Raising a lower bound one three-body moment at a time: 6 electrons in 5 orbitals of ethylene beside the allyl anion, 2.10 Å apart

Ethylene beside the allyl anion, stacked in parallel 2.10 Å apart (atoms 1 to 6 are the first one's). Bond lengths in Å: C1–C2 1.32; C8–C9 1.37. We keep 6 electrons in 5 delocalized RHF/6-31G orbitals, named by their main parts, and freeze the other 34. Filled in the mean field: 1 = σ(C1–C2), 2 = π(C1–C2) − π(C8–C9), 3 = π(C1–C2) + π(C8–C9). Empty: 4 = π*(C1–C2), 5 = σ*(C1–C2).

Let a_p and b_p remove an up and a down electron from orbital p, and E_pq = a_p†a_q + b_p†b_q. Then H = Σ h_pq E_pq + ½ Σ (pq|rs) (E_pq E_rs − δ_qr E_ps) is defined by these rounded integrals, with h_pq = h_qp and (pq|rs) = (qp|rs) = (rs|pq). Any others are set to zero. That can drop small repulsion integrals, apart from their mean field, which we add to h. With that and the rounding, this H is only a model of the active space. Energies are in millihartree.
h11 = −2872, h22 = −1948, h33 = −1598, h44 = −1659, h55 = −1524, h12 = −14, h13 = 92, h14 = 28, h15 = −27, h23 = −237, h24 = −137, h25 = −5, h34 = 94, h45 = 29
(11|11) = 750, (11|22) = 422, (11|33) = 347, (11|44) = 483, (11|55) = 674, (22|22) = 379, (22|33) = 327, (22|44) = 377, (22|55) = 408, (33|33) = 341, (33|44) = 328, (33|55) = 337, (44|44) = 444, (44|55) = 488, (55|55) = 660
(12|12) = 46, (13|13) = 27, (14|14) = 23, (15|15) = 140, (23|23) = 103, (24|24) = 82, (25|25) = 20, (34|34) = 76, (35|35) = 13, (45|45) = 37
(11|12) = 26, (11|13) = −41, (11|14) = −6, (11|23) = 128, (11|24) = 42, (11|34) = −52, (11|45) = −8, (22|13) = −8, (22|14) = −8, (22|15) = 31, (22|23) = 22, (22|24) = 42, (22|34) = 14, (33|12) = −9, (33|13) = −8, (33|15) = −18, (33|23) = −16, (33|24) = −22, (33|45) = −6, (44|13) = −21, (44|23) = 81, (44|24) = 29, (44|34) = −37, (55|12) = 29, (55|13) = −31, (55|14) = −6, (55|23) = 126, (55|24) = 43, (55|34) = −55
(12|13) = 27, (12|15) = −5, (12|23) = 26, (12|25) = 7, (12|34) = −10, (12|45) = 36, (13|23) = −6, (13|34) = 7, (13|35) = −8, (13|45) = 27, (14|15) = −10, (14|24) = −7, (14|25) = 18, (14|34) = −6, (14|35) = 16, (15|23) = −13, (15|24) = 76, (15|25) = 15, (15|34) = 67, (15|35) = −7, (23|24) = 19, (23|34) = −56, (23|45) = 10, (24|25) = 10, (24|34) = 43, (25|34) = 8, (25|35) = 12, (25|45) = 5, (35|45) = −7

E₀ is the lowest energy of this finite-basis H for N↑ = 3 up and N↓ = 3 down electrons. Write u_p = a_p†a_p and d_p = b_p†b_p for the occupations. ⟨H⟩ is linear in the moments, the expectation values of normal-ordered products, which make up the reduced density matrices (RDMs). As H is real, we can take the state to be real, so that a product and its adjoint have the same moment. We also average every state over exchanging up and down, so that ⟨d1⟩ = ⟨u1⟩ and so on. Minimizing ⟨H⟩ over all values of the moments that meet a chosen set of necessary conditions is a semidefinite program, and gives a lower bound (the variational 2-RDM method, or bootstrap).

The N-representability conditions that we impose are:
- Sum rules: ⟨(N↑ − 3)X⟩ = ⟨(N↓ − 3)X⟩ = 0, where X is 1, a_p†a_q or b_p†b_q.
- Products of occupations have the moments of some probability distribution over determinants. Any other moment has the box bounds ±0.5.
- The square O†O has ⟨O†O⟩ ≥ 0 for every real combination O of the operators in a chosen basis, so that their moment matrix ⟨A†B⟩ is positive semidefinite. It has a block for each way of changing N↑ and N↓, up to exchanging them: a†a (with b†b and 1), a†b, aa, ba, a†a†, a†b†, a and a†. Complete blocks give the P (pair), Q (hole pair) and G (particle–hole) conditions.

This H is small enough to diagonalize, so we do that first. To make a trial state, we take the main kets of the exact lowest state, and optimize and round their amplitudes. This trial state, which we don't normalize, gives an upper bound. In its kets, pq creates the singlet pair a_p†b_q† + a_q†b_p†, and pp creates a_p†b_p†.
ψ = 200|11 22 33⟩ − 20|11 22 44⟩ − 15|11 33 44⟩ + 12|11 23 44⟩ − 10|22 33 55⟩ − 4|15 22 34⟩ − 4|15 24 33⟩ + 3|12 33 45⟩ + 3|13 22 45⟩ − 2|11 33 55⟩ − 2|13 22 44⟩ − 2|22 33 44⟩ + |11 23 55⟩ + |12 33 55⟩ + |22 44 55⟩ − |23 44 55⟩ + |33 44 55⟩
Its energy is U ≈ −7375.929, and its correlation energy, counted from its first ket, is 42. The orbitals hold 1.99, 1.98, 1.97, 0.05 and 0.01 electrons. By the gap we mean U minus the lower bound, and by a gain or loss a rise or fall of the lower bound.

Let T be a product that moves one or two electrons, and let Π project on a pattern of occupations of some spin orbitals that T leaves alone, its spectators. The Cauchy–Schwarz inequality gives |⟨ΠT⟩| ≤ √(⟨ΠT†T⟩⟨ΠTT†⟩), which is the condition from a 2×2 moment matrix. For T = a1†a2, say, T†T = u2(1 − u1) and TT† = u1(1 − u2). So the right side has the probabilities of the determinants that ΠT acts on and leads to, and our distribution gives both. With one spectator for a T that moves two electrons, or two for a T that moves one, the left sides for all the patterns share a single new three-body moment z: the average of T times the spectators' occupations. Each confines z to an interval, and if the intervals don't meet, the minimizer is ruled out.

We start with these operators in the basis:
Complete blocks: a†a, a†b
The bound is then −7381.06.

At each step we add one three-body moment with its inequalities. A candidate's conflict is the highest lower end of its intervals minus the lowest upper end, which is never positive in a true state. We work it out for every new moment whose patterns can all occur. Where it is positive, we shortlist the moments with the largest conflicts, the best by a cheap score that uses ψ, and a few at random. We try each candidate by solving again, and keep the best. Those that we show or work through are picked afterwards: the winner, and a random sample of the others. Choices are made before rounding, and ties or very near ties are broken arbitrarily. Gains, losses and computed bounds follow from the rounded gaps, so a very small gain or loss shows as zero. Moments, matrix entries, weights and other diagnostics are each rounded from unrounded values, so they can disagree in the last digits, or show as zero when small. Numbers are computed in floating point unless they are called proved. Proved bounds are rounded outwards, and the windows between them come from the printed numbers, as do percentages. By the minimizer we mean the optimal moments, taken near their analytic centre if they aren't unique.

Step 1. The gap is 5.13. We try 15 candidates, and show 9.
The off-diagonal moments that lower the minimizer's energy most, relative to ψ, are ⟨a1†b1†b5a5⟩ = −0.066 (−0.050 in ψ; coefficient 280 in ⟨H⟩, counting every term with this moment), ⟨a2†b2†b4a4⟩ = −0.092 (−0.073 in ψ; coefficient 164 in ⟨H⟩), ⟨a3†b3†b4a4⟩ = −0.118 (−0.097 in ψ; coefficient 152 in ⟨H⟩) and ⟨a1†b1†b4a4⟩ = −0.034 (−0.010 in ψ; coefficient 46 in ⟨H⟩).
The minimizer's likeliest determinants, leaving out mirror images, have these probabilities (and in ψ): u1u2u3d1d2d3 0.96 (0.97), u1u2u4d1d3d4 0.0076 (0.0035), u1u2u4d1d2d4 0.0075 (0.010), u2u3u5d2d3d5 0.0017 (0.0024), u1u3u4d1d3d4 0.0017 (0.0054), u1u2u4d2d3d5 0.0011 (0.0012), u3u4u5d3d4d5 0.0011 (0.0000).
(a) Take T = a2†b2†b4a4 and z = ⟨u5T⟩. The minimizer has ⟨T⟩ = −0.092 (−0.073 in ψ; coefficient 164 in ⟨H⟩).
For u5 = 1, |z| ≤ √(0.0015 × 0.0019) = 0.002.
For u5 = 0, |⟨T⟩ − z| ≤ √(0.00186 × 0.97) = 0.042, so −0.134 ≤ z ≤ −0.050.
The conflict is 0.048, and adding z gains 0.50.
(b) Take T = a3†b3†b4a4 and z = ⟨u1T⟩. The minimizer has ⟨T⟩ = −0.118 (−0.097 in ψ; coefficient 152 in ⟨H⟩).
For u1 = 1, |z| ≤ √(0.00795 × 0.97) = 0.088.
For u1 = 0, |⟨T⟩ − z| ≤ √(0.00075 × 0.0019) = 0.001, so −0.119 ≤ z ≤ −0.117.
The conflict is 0.029, and adding z gains 0.59.
Other candidates:
T | spectators | conflict | gain
a1†a2 | u5, d1 | 0.0012 | 0.03
a1†b1†b4a4 | u5 | 0.034 | 0.39
a1†b1†b5a5 | u2 | 0.012 | 0.05
a2†b2†b4a4 | u3 | 0.037 | 0.50
a2†b2†b5a5 | u4 | 0.031 | 0.15
a1†b3†b1a3 | u5 | 0.00067 | 0.00
a3†b3†b4a4 | u2 | 0.028 | 0.61
We keep T = a3†b3†b4a4 with spectator u2.

Step 2. The gap is 4.52. We try 15 candidates, and show 10.
Take T = a1†b1†b4a4 and z = ⟨u5T⟩. The minimizer has ⟨T⟩ = −0.036 (−0.010 in ψ; coefficient 46 in ⟨H⟩).
For u5 = 1, |z| ≤ √(0.0027 × 0.000083) = 0.000.
For u5 = 0, |⟨T⟩ − z| ≤ √(0 × 0.96) = 0.000, so −0.036 ≤ z ≤ −0.036.
The conflict is 0.036, and adding z gains 0.44.
Other candidates:
T | spectators | conflict | gain
a1†b1†b5a5 | u2 | 0.013 | 0.06
a1†b1†b5a5 | u3 | 0.0054 | 0.01
a1†b2†b1a3 | u2 | 0.00032 | 0.00
a1†b2†b5a4 | u5 | 0.0090 | 0.03
a2†b2†b4a4 | u1 | 0.010 | 0.03
a2†b2†b4a4 | u5 | 0.010 | 0.03
a2†b2†b5a5 | u4 | 0.029 | 0.12
a3†b3†b5a5 | u1 | 0.025 | 0.08
a3†b3†b5a5 | u4 | 0.023 | 0.07
We keep T = a1†b1†b4a4 with spectator u5.

Step 3. The gap is 4.08. We try 15 candidates, and show 8.
Off the diagonal, the energy is lowered most by ⟨a1†b1†b5a5⟩ = −0.061 (−0.050 in ψ; coefficient 280 in ⟨H⟩), ⟨a2†b2†b4a4⟩ = −0.088 (−0.073 in ψ; coefficient 164 in ⟨H⟩), ⟨a3†b3†b4a4⟩ = −0.110 (−0.097 in ψ; coefficient 152 in ⟨H⟩) and ⟨a2†b2†b5a5⟩ = −0.030 (−0.010 in ψ; coefficient 40 in ⟨H⟩).
(a) Take T = a1†b1†b5a5 and z = ⟨u4T⟩. The minimizer has ⟨T⟩ = −0.0610 (−0.050 in ψ; coefficient 280 in ⟨H⟩).
For u4 = 1, |z| ≤ √(0.00192 × 0.0252) = 0.0070.
For u4 = 0, |⟨T⟩ − z| ≤ √(0.001439 × 0.965) = 0.0373, so −0.0983 ≤ z ≤ −0.0237.
The conflict is 0.0167, and adding z gains 0.13.
(b) Take T = a3†b3†b5a5 and z = ⟨u4T⟩. The minimizer has ⟨T⟩ = −0.0210 (0.000 in ψ; coefficient 26 in ⟨H⟩).
For u4 = 1, |z| ≤ √(0.00055 × 0.0064) = 0.0019.
For u4 = 0, |⟨T⟩ − z| ≤ √(0 × 0.96) = 0.0000, so −0.0210 ≤ z ≤ −0.0210.
The conflict is 0.0191, and adding z gains 0.07.
Other candidates:
T | spectators | conflict | gain
a2†a3 | u1, d5 | 0.00028 | 0.00
a1†a3†a5a4 | d5 | 0.020 | 0.00
a1†b1†b5a5 | u3 | 0.0080 | 0.02
a2†b2†b4a4 | u5 | 0.0088 | 0.03
a2†b2†b5a5 | u1 | 0.015 | 0.05
a2†b4†b2a5 | d5 | 0.00028 | 0.00
We keep T = a1†b1†b5a5 with spectator u4.

Step 4. The gap is 3.95. We try 15 candidates, and show 11.
The minimizer's likeliest determinants, leaving out mirror images, have these probabilities (and in ψ): u1u2u3d1d2d3 0.96 (0.97), u1u2u4d1d2d4 0.012 (0.010), u1u3u4d1d3d4 0.0054 (0.0054), u2u3u5d2d3d5 0.0033 (0.0024), u1u2u4d1d3d4 0.0024 (0.0035), u1u2u3d1d3d4 0.0009 (0.0000), u1u2u3d1d2d4 0.0009 (0.0000).
Take T = a2†b2†b5a5 and z = ⟨u4T⟩. The minimizer has ⟨T⟩ = −0.030 (−0.010 in ψ; coefficient 40 in ⟨H⟩).
For u4 = 1, |z| ≤ √(0.00068 × 0.013) = 0.003.
For u4 = 0, |⟨T⟩ − z| ≤ √(0 × 0.96) = 0.000, so −0.030 ≤ z ≤ −0.030.
The conflict is 0.027, and adding z gains 0.14.
Other candidates:
T | spectators | conflict | gain
a1†a3†a5a4 | d3 | 0.00021 | 0.00
a1†a3†a5a4 | d4 | 0.020 | 0.00
a1†b2†b4a5 | u4 | 0.010 | 0.00
a2†b2†b4a4 | u5 | 0.0090 | 0.05
a1†b3†b4a5 | u4 | 0.011 | 0.00
a1†b3†b5a4 | d4 | 0.015 | 0.02
a2†b3†b5a5 | u1 | 0.014 | 0.02
a3†b3†b5a5 | u1 | 0.019 | 0.04
a3†b3†b5a5 | u4 | 0.018 | 0.07
a2†b4†b3a5 | d5 | 0.0010 | 0.00
We keep T = a2†b2†b5a5 with spectator u4.

Step 5. The gap is 3.81. We try 16 candidates, and show 6.
Off the diagonal, the energy is lowered most by ⟨a1†b1†b5a5⟩ = −0.058 (−0.050 in ψ; coefficient 280 in ⟨H⟩), ⟨a2†b2†b4a4⟩ = −0.086 (−0.073 in ψ; coefficient 164 in ⟨H⟩), ⟨a3†b3†b4a4⟩ = −0.111 (−0.097 in ψ; coefficient 152 in ⟨H⟩) and ⟨a1†a2†a5a4⟩ = 0.024 (0.020 in ψ; coefficient −232 in ⟨H⟩).
(a) Take T = a1†a3†a5a4 and z = ⟨d4T⟩. The minimizer has ⟨T⟩ = 0.021 (0.0195 in ψ; coefficient −204 in ⟨H⟩).
For d4 = 1, |z| ≤ √(0.0012 × 0.0018) = 0.001.
For d4 = 0, |⟨T⟩ − z| ≤ √(0 × 0.96) = 0.000, so 0.021 ≤ z ≤ 0.021.
The conflict is 0.020, and adding z gains 0.01.
(b) Take T = a2†b3†b5a5 and z = ⟨u1T⟩. The minimizer has ⟨T⟩ = −0.0173 (−0.005 in ψ; coefficient 48 in ⟨H⟩).
For u1 = 1, |z| ≤ √(0 × 0.97) = 0.0000.
For u1 = 0, |⟨T⟩ − z| ≤ √(0.000030 × 0.000021) = 0.0000, so −0.0173 ≤ z ≤ −0.0173.
The conflict is 0.0173, and adding z gains 0.06.
Other candidates:
T | spectators | conflict | gain
a2†a3†a5a4 | d2 | 0.0035 | 0.00
a1†b2†b4a5 | u4 | 0.031 | 0.01
a1†b3†b5a4 | u2 | 0.015 | 0.01
a2†b3†b5a5 | d2 | 0.017 | 0.02
We keep T = a2†b3†b5a5 with spectator u1.

Step 6. The gap is 3.75. We try 16 candidates, and show 10.
(a) Take T = a1†b2†b4a5 and z = ⟨d5T⟩. The minimizer has ⟨T⟩ = −0.0326 (−0.0342 in ψ; coefficient 304 in ⟨H⟩).
For d5 = 1, |z| ≤ √(0.00031 × 0.0011) = 0.0006.
For d5 = 0, |⟨T⟩ − z| ≤ √(0.000624 × 0.965) = 0.0245, so −0.0571 ≤ z ≤ −0.0081.
The conflict is 0.0075, and adding z gains 0.03.
(b) Take T = a3†b3†b5a5 and z = ⟨u4T⟩. The minimizer has ⟨T⟩ = −0.024 (0.000 in ψ; coefficient 26 in ⟨H⟩).
For u4 = 1, |z| ≤ √(0.00010 × 0.0075) = 0.001.
For u4 = 0, |⟨T⟩ − z| ≤ √(0 × 0.96) = 0.000, so −0.024 ≤ z ≤ −0.024.
The conflict is 0.023, and adding z gains 0.15.
Other candidates:
T | spectators | conflict | gain
a1†b2†b4a5 | d1 | 0.0066 | 0.02
a2†b2†b5a4 | u5 | 0.0032 | 0.00
a1†b3†b5a4 | u3 | 0.015 | 0.03
a1†b3†b5a4 | d4 | 0.015 | 0.05
a3†b3†b5a5 | u1 | 0.016 | 0.05
a3†b3†b5a5 | u2 | 0.016 | 0.02
a1†b4†b2a5 | u2 | 0.0010 | 0.01
a1†b5†b4a2 | u5 | 0.0010 | 0.05
We keep T = a3†b3†b5a5 with spectator u4.

Step 7. The gap is 3.60. We try 14 candidates, and show 7.
Off the diagonal, the energy is lowered most by ⟨a2†b2†b4a4⟩ = −0.086 (−0.073 in ψ; coefficient 164 in ⟨H⟩), ⟨a3†b3†b4a4⟩ = −0.110 (−0.097 in ψ; coefficient 152 in ⟨H⟩), ⟨a1†b1†b5a5⟩ = −0.057 (−0.050 in ψ; coefficient 280 in ⟨H⟩) and ⟨a2†b2†b3a3⟩ = 0.003 (0.007 in ψ; coefficient 206 in ⟨H⟩).
The minimizer's likeliest determinants, leaving out mirror images, have these probabilities (and in ψ): u1u2u3d1d2d3 0.96 (0.97), u1u2u4d1d2d4 0.013 (0.010), u1u3u4d1d3d4 0.0063 (0.0054), u2u3u5d2d3d5 0.0031 (0.0024), u1u2u4d1d3d4 0.0022 (0.0035), u1u2u3d1d3d4 0.0009 (0.0000), u1u2u4d2d3d5 0.0009 (0.0012).
(a) Take T = a2†b2†b4a4 and z = ⟨u1T⟩. The minimizer has ⟨T⟩ = −0.0856 (−0.073 in ψ; coefficient 164 in ⟨H⟩).
For u1 = 1, |z| ≤ √(0.006337 × 0.964) = 0.0782.
For u1 = 0, |⟨T⟩ − z| ≤ √(0.00021 × 0.0031) = 0.0008, so −0.0864 ≤ z ≤ −0.0848.
The conflict is 0.0066, and adding z gains 0.07.
(b) Take T = a1†b3†b5a4 and z = ⟨d4T⟩. The minimizer has ⟨T⟩ = −0.0158 (−0.0147 in ψ; coefficient 64 in ⟨H⟩).
For d4 = 1, |z| ≤ √(0.000089 × 0.0011) = 0.0003.
For d4 = 0, |⟨T⟩ − z| ≤ √(0 × 0.96) = 0.0000, so −0.0158 ≤ z ≤ −0.0158.
The conflict is 0.0155, and adding z gains 0.03.
Other candidates:
T | spectators | conflict | gain
a1†a2†a5a4 | d4 | 0.0060 | 0.01
a1†b2†b4a5 | u4 | 0.020 | 0.01
a1†b3†b5a4 | u5 | 0.016 | 0.02
a1†b3†b5a4 | d2 | 0.015 | 0.01
a2†b3†b5a5 | d4 | 0.015 | 0.05
We keep T = a2†b2†b4a4 with spectator u1.

Step 8. The gap is 3.53. We try 15 candidates, and show 9.
(a) Take T = a1†b2†b5a4 and z = ⟨u5T⟩. The minimizer has ⟨T⟩ = −0.0158 (−0.0147 in ψ; coefficient 72 in ⟨H⟩).
For u5 = 1, |z| ≤ √(0.00054 × 0) = 0.0000.
For u5 = 0, |⟨T⟩ − z| ≤ √(0.0000374 × 0.96) = 0.0060, so −0.0218 ≤ z ≤ −0.0098.
The conflict is 0.0098, and adding z gains 0.00.
(b) Take T = a2†b3†b5a5 and z = ⟨d4T⟩. The minimizer has ⟨T⟩ = −0.0162 (−0.005 in ψ; coefficient 48 in ⟨H⟩).
For d4 = 1, |z| ≤ √(0.00027 × 0.0022) = 0.0008.
For d4 = 0, |⟨T⟩ − z| ≤ √(0 × 0.96) = 0.0000, so −0.0162 ≤ z ≤ −0.0162.
The conflict is 0.0154, and adding z gains 0.05.
Other candidates:
T | spectators | conflict | gain
a2†a5 | u4, d5 | 0.00044 | 0.00
a1†a2†a5a4 | d3 | 0.0045 | 0.00
a1†a3†a5a4 | d4 | 0.0039 | 0.00
a1†b1†b3a2 | u5 | 0.00038 | 0.00
a1†b2†b4a5 | u3 | 0.0066 | 0.00
a1†b3†b4a5 | u2 | 0.0093 | 0.01
a2†b3†b5a5 | d1 | 0.016 | 0.03
We keep T = a2†b3†b5a5 with spectator d4.

Step 9. The gap is 3.48. We try 15 candidates, and show 9.
Off the diagonal, the energy is lowered most by ⟨a3†b3†b4a4⟩ = −0.111 (−0.097 in ψ; coefficient 152 in ⟨H⟩), ⟨a2†b2†b4a4⟩ = −0.084 (−0.073 in ψ; coefficient 164 in ⟨H⟩), ⟨a1†b1†b5a5⟩ = −0.056 (−0.050 in ψ; coefficient 280 in ⟨H⟩) and ⟨a2†b2†b3a3⟩ = 0.003 (0.007 in ψ; coefficient 206 in ⟨H⟩).
(a) Take T = a1†b3†b5a5 and z = ⟨u4T⟩. The minimizer has ⟨T⟩ = 0.0082 (0.000 in ψ; coefficient −28 in ⟨H⟩).
For u4 = 1, |z| ≤ √(0.00022 × 0.0106) = 0.0015.
For u4 = 0, |⟨T⟩ − z| ≤ √(0 × 0.96) = 0.0000, so 0.0082 ≤ z ≤ 0.0082.
The conflict is 0.0067, and adding z gains 0.00.
(b) Take T = a1†b4†b2a5 and z = ⟨d5T⟩. The minimizer has ⟨T⟩ = 0.0043 (0.0036 in ψ; coefficient 304 in ⟨H⟩).
For d5 = 1, |z| ≤ √(0.0031 × 0.00091) = 0.0017.
For d5 = 0, |⟨T⟩ − z| ≤ √(0 × 0.010) = 0.0000, so 0.0043 ≤ z ≤ 0.0043.
The conflict is 0.0026, and adding z gains 0.05.
Other candidates:
T | spectators | conflict | gain
a1†a2†a5a4 | d4 | 0.0033 | 0.01
a3†a4 | u2, d2 | 0.00026 | 0.01
a1†b2†b4a5 | u3 | 0.0088 | 0.00
a1†b2†b4a5 | u4 | 0.0095 | 0.00
a2†b2†b5a4 | u1 | 0.0044 | 0.00
a1†b3†b4a5 | u2 | 0.0051 | 0.00
a1†b3†b5a4 | d4 | 0.0051 | 0.01
We keep T = a1†b4†b2a5 with spectator d5.

With 9 three-body moments, the bound is −7379.36 and the gap is 3.43. We stop here, because our limited search finds no candidate that gains much, though a wider one might. This is what each of the earlier moments is now worth:
T | spectators | gain when added | loss if removed now
a3†b3†b4a4 | u2 | 0.61 | 0.19
a1†b1†b4a4 | u5 | 0.44 | 0.28
a1†b1†b5a5 | u4 | 0.13 | 0.18
a2†b2†b5a5 | u4 | 0.14 | 0.26
a2†b3†b5a5 | u1 | 0.06 | 0.07
a3†b3†b5a5 | u4 | 0.15 | 0.11
a2†b2†b4a4 | u1 | 0.07 | 0.05
a2†b3†b5a5 | d4 | 0.05 | 0.05
For comparison, complete P, Q and G conditions with our distribution over determinants but none of these inequalities would leave a gap of 1.828. Adding the T1 and T2 conditions as well, ⟨O†O + OO†⟩ ≥ 0 for every cubic O, would leave 0.769.

The sum-of-squares certificate for the conditions that we chose, rounded to rational numbers and verified in exact arithmetic, proves E₀ ≥ −7379.36.

With the trial state, we have proved −7379.36 ≤ E₀ ≤ −7375.92, a window of 3.44, or 8.2% of ψ's correlation energy. Our earlier diagonalization gave E₀ ≈ −7376.69, so the lower bound is off by 2.67 and the upper by 0.77.